Cluster expansion of a lattice gas on the sawtooth chain: how to share the energy among clusters

The infinite sawtooth chain has sites (0,0) of type A and (1,1) of type B, repeated with period (2,0), with metric R² = x² + y². Each site has an occupation n = 0 or 1, and H = Σ V nᵢnⱼ + Σ W nᵢnⱼnₖ + Σ Y nᵢnⱼnₖnₗ − Σ μ nᵢ, counting each pair once, with couplings labelled by symmetry class. W acts on every image of the right triangle (0,0), (2,0), (1,1) (1/2 per site). Y acts on every image of the parallelogram (0,0), (2,0), (−1,1), (1,1) (1 per site).

class | R² | example | pairs per site
1 | 2 | (0,0) to (1,1), A–B | 1
2 | 4 | (0,0) to (2,0), A–A | 1/2

Bound the ground-state energy per site, E₀, for (V₁, V₂, W, Y, μ) = (3, 1, 1, −1, 5), (3, 3, 1, −1, 8) and (20, −1, −3, 1, 34).

With spatial averages θ = ⟨n⟩, P = ⟨nᵢnⱼ⟩, T = ⟨nᵢnⱼnₖ⟩ and U = ⟨nᵢnⱼnₖnₗ⟩, the energy per site is E = V₁P₁ + (1/2)V₂P₂ + (1/2)WT + YU − (1/2)μθ_A − (1/2)μθ_B. If a cluster's energy ε averages to E over its symmetry images, then E₀ ≥ min ε. Equal shares divide each coefficient by the number of such terms in the cluster. Optimized shares, from a linear program, move weight between terms that are congruent under the lattice's symmetries. Consistent marginals also allow differences of congruent products that are not in H, which average to zero too. Every bound is checked exactly on all states. The clusters need not be nested, and a site's letter also stands for its value.

sites | cluster | terms in θ_A, θ_B, P₁, P₂, T, U | states up to symmetry
5 | a (−2,0), b (0,0), c (2,0), d (−1,1), e (1,1) | 3, 2, 4, 2, 2, 2 | 20
7 | a (−2,0), b (0,0), c (2,0), d (4,0), e (−1,1), f (1,1), g (3,1) | 4, 3, 6, 3, 3, 4 | 72
9 | a (−4,0), b (−2,0), c (0,0), d (2,0), e (4,0), f (−3,1), g (−1,1), k (1,1), l (3,1) | 5, 4, 8, 4, 4, 6 | 272
11 | a (−4,0), b (−2,0), c (0,0), d (2,0), e (4,0), f (6,0), g (−3,1), k (−1,1), l (1,1), m (3,1), o (5,1) | 6, 5, 10, 5, 5, 8 | 1056

The 5-site cluster can be checked by hand. The table below lists its states up to symmetry, with their sums of the terms in θ_A, θ_B, P₁, P₂, T, U, and their energies.
For (3, 1, 1, −1, 5), equal shares for (θ_A, θ_B, P₁, P₂, T, U) are (−5/6, −5/4, 3/4, 1/4, 1/4, −1/2), which gives ε₁ ≥ −8/3. Adding (1/12)(ad + ce) − (1/12)(bd + be), which averages to 0, gives ε₁′ ≥ −5/2.
For (3, 3, 1, −1, 8), equal shares are (−4/3, −2, 3/4, 3/4, 1/4, −1/2), which gives ε₂ ≥ −31/6. Adding (1/3)(ad + ce) − (1/3)(bd + be), which averages to 0, gives ε₂′ ≥ −9/2.
For (20, −1, −3, 1, 34), equal shares are (−17/3, −17/2, 5, −1/4, −3/4, 1/2), which gives ε₃ ≥ −55/3. Adding (5/12)(ad + ce) − (5/12)(bd + be), which averages to 0, gives ε₃′ ≥ −35/2.

abcde | sums of its terms | 12ε₁ | 12ε₁′ | 12ε₂ | 12ε₂′ | 12ε₃ | 12ε₃′
00000 | 0, 0, 0, 0, 0, 0 | 0 | 0 | 0 | 0 | 0 | 0
00001 | 0, 1, 0, 0, 0, 0 | −15 | −15 | −24 | −24 | −102 | −102
00011 | 0, 2, 0, 0, 0, 0 | −30 | −30 | −48 | −48 | −204 | −204
00100 | 1, 0, 0, 0, 0, 0 | −10 | −10 | −16 | −16 | −68 | −68
00101 | 1, 1, 1, 0, 0, 0 | −16 | −15 | −31 | −27 | −110 | −105
00110 | 1, 1, 0, 0, 0, 0 | −25 | −25 | −40 | −40 | −170 | −170
00111 | 1, 2, 1, 0, 0, 0 | −31 | −30 | −55 | −51 | −212 | −207
01000 | 1, 0, 0, 0, 0, 0 | −10 | −10 | −16 | −16 | −68 | −68
01001 | 1, 1, 1, 0, 0, 0 | −16 | −17 | −31 | −35 | −110 | −115
01011 | 1, 2, 2, 0, 0, 0 | −22 | −24 | −46 | −54 | −152 | −162
01100 | 2, 0, 0, 1, 0, 0 | −17 | −17 | −23 | −23 | −139 | −139
01101 | 2, 1, 2, 1, 1, 0 | −11 | −11 | −26 | −26 | −130 | −130
01110 | 2, 1, 1, 1, 0, 0 | −23 | −24 | −38 | −42 | −181 | −186
01111 | 2, 2, 3, 1, 1, 1 | −23 | −24 | −47 | −51 | −166 | −171
10100 | 2, 0, 0, 0, 0, 0 | −20 | −20 | −32 | −32 | −136 | −136
10101 | 2, 1, 1, 0, 0, 0 | −26 | −25 | −47 | −43 | −178 | −173
10111 | 2, 2, 2, 0, 0, 0 | −32 | −30 | −62 | −54 | −220 | −210
11100 | 3, 0, 0, 2, 0, 0 | −24 | −24 | −30 | −30 | −210 | −210
11101 | 3, 1, 2, 2, 1, 0 | −18 | −18 | −33 | −33 | −201 | −201
11111 | 3, 2, 4, 2, 2, 2 | −24 | −24 | −48 | −48 | −180 | −180

For (3, 1, 1, −1, 5), take vacancies on type A and particles on type B. Its moments (θ_A, θ_B, P₁, P₂, T, U) are (0, 1, 0, 0, 0, 0), so E₀ ≤ −5/2. The table gives a lowest state of each cluster under equal shares, and its lower bounds. Gaps, in brackets, are relative to the ordering energy (a uniformly random configuration’s energy minus this one’s), −13/8 + 5/2 = 7/8. Consistent marginals gain nothing over optimized shares on these clusters.

sites | lowest state | equal | optimized
5 | 10111 | −8/3 (19%) | −5/2
7 | 1001111 | −11/4 (29%) | −5/2
9 | 100011111 | −11/4 (29%) | −5/2
11 | 10000111111 | −41/15 (27%) | −5/2

So E₀ = −5/2. On 5 sites equal shares pick 10111, which, averaged over the cluster's symmetries, gives ⟨bd⟩ = 0 but ⟨ad⟩ = 1, although these are congruent.

For (3, 3, 1, −1, 8), take vacancies only where x ≡ 0 mod 4 (4-site cell). Its moments are (1/2, 1, 1/2, 0, 0, 0), so E₀ ≤ −9/2. Gaps, in brackets, are relative to the ordering energy, −23/8 + 9/2 = 13/8. Consistent marginals gain nothing over optimized shares on these clusters.

sites | lowest state | equal | optimized
5 | 10111 | −31/6 (41%) | −9/2
7 | 1001111 | −5 (31%) | −9/2
9 | 101011111 | −49/10 (25%) | −9/2
11 | 10010111111 | −24/5 (18%) | −9/2

So E₀ = −9/2.

For (20, −1, −3, 1, 34), take particles on type A and vacancies on type B. Its moments are (1, 0, 0, 1, 0, 0), so E₀ ≤ −35/2. Gaps, in brackets, are relative to the ordering energy, −49/4 + 35/2 = 21/4. Consistent marginals gain nothing over optimized shares on these clusters.

sites | lowest state | equal | optimized
5 | 10111 | −55/3 (16%) | −35/2
7 | 1001111 | −113/6 (25%) | −35/2
9 | 100011111 | −94/5 (25%) | −35/2
11 | 10000111111 | −56/3 (22%) | −35/2

So E₀ = −35/2.

The linear programs for the two largest clusters took 0.1 s on 9 sites and 0.6 s on 11 sites.